Ground state of 6 logarithmic charges on the interval (−1, 2) beside 3 fixed charges

6 classical unit charges move on the interval (−1, 2), with the pair energy −ln|x − x′|. Each also has the energy U(x) = −5 ln|x + 1| − 5 ln|x| − ln|x − 2|, from a charge 5 fixed at −1, a charge 5 fixed at 0 and a charge 1 fixed at 2. Find the lowest energy E₀, and how many charges lie on each side of 0.

Bounds, including the cost of any other n, are rounded outwards (lower ones down, upper ones up). Gaps come from the printed bounds.

With the order fixed, and the number n of charges left of 0, every term is convex, so the energy lies above its tangent plane and a stationary point is that sector's minimum. Following Stieltjes, let y = Π(x − x_i). The force on x_i from the other mobile charges is y″/(2y′), and must equal U′ = −5/(x + 1) − 5/x − 1/(x − 2). So (x³ − x² − 2x)y″ + (22x² − 28x − 20)y′ vanishes at all 6 zeros of y, and is a multiple of y. The leading power fixes the factor as 162x + λ, with λ still free.

Moving 162xy to the left leaves a tridiagonal eigenvalue problem for λ:
1 ↦ −162x
x ↦ −140x² − 28x − 20
x² ↦ −116x³ − 58x² − 44x
x³ ↦ −90x⁴ − 90x³ − 72x²
x⁴ ↦ −62x⁵ − 124x⁴ − 104x³
x⁵ ↦ −32x⁶ − 160x⁵ − 140x⁴
x⁶ ↦ −198x⁶ − 180x⁵
The leading minors of λ minus this matrix, by the three-term recursion, are
λ
λ² + 28λ − 3240
λ³ + 86λ² − 7776λ − 187920
λ⁴ + 176λ³ − 8388λ² − 1121616λ + 10147680
λ⁵ + 300λ⁴ + 4076λ³ − 2966688λ² − 56149344λ + 3017243520
λ⁶ + 460λ⁵ + 43396λ⁴ − 3842208λ³ − 458011584λ² + 3768975360λ + 394677100800
λ⁷ + 658λ⁶ + 128716λ⁵ + 3022200λ⁴ − 1242246528λ³ − 69829195392λ² + 1464354443520λ + 60766743283200

The last has 7 real roots. Each gives a y with a different n, as isolating its zeros in interval arithmetic shows, so every sector is covered. Σx and E use the unrounded zeros.
λ | Σx | zeros | n | E, at least
−295.064 | −3.033 | −0.806, −0.69, −0.569, −0.445, −0.322, −0.202 | 6 | 63.4499
−220.868 | −0.715 | −0.781, −0.65, −0.515, −0.377, −0.24, 1.848 | 5 | 37.9590
−151.289 | 1.46 | −0.75, −0.601, −0.447, −0.289, 1.647, 1.9 | 4 | 17.6838
−86.117 | 3.496 | −0.71, −0.536, −0.354, 1.434, 1.74, 1.923 | 3 | 2.1541
−25.001 | 5.406 | −0.655, −0.443, 1.223, 1.555, 1.789, 1.937 | 2 | −8.9382
32.641 | 7.208 | −0.569, 1.024, 1.362, 1.625, 1.82, 1.946 | 1 | −15.7785
87.699 | 8.928 | 0.842, 1.172, 1.448, 1.672, 1.842, 1.952 | 0 | −18.392705
Each sector attains its E, so −18.392705 ≤ E₀ ≤ −18.392704, with n = 0. Any other n costs at least 2.6 more. For n = 0, y ≈ x⁶ − 8.928x⁵ + 32.77x⁴ − 63.18x³ + 67.41x² − 37.66x + 8.589.

Cluster bounds, for comparison. Averaging over all subsets of m charges, E is 30/(m(m − 1)) times the mean energy of a subset in the weaker field tU, with t = (m − 1)/5. The same equation gives a subset's minimum. The last column is the gap per pair, relative to the unit coupling.
m | t | best positions | minimum | factor | lower bound | gap
2 | 1/5 | 1.071, 1.903 | −1.84054 | 15 | −27.609 | 61%
3 | 2/5 | 0.966, 1.569, 1.928 | −4.587604 | 5 | −22.939 | 30%
4 | 3/5 | 0.908, 1.376, 1.727, 1.94 | −8.28373 | 5/2 | −20.710 | 15%
5 | 4/5 | 0.87, 1.255, 1.567, 1.801, 1.947 | −12.89319 | 3/2 | −19.340 | 6.3%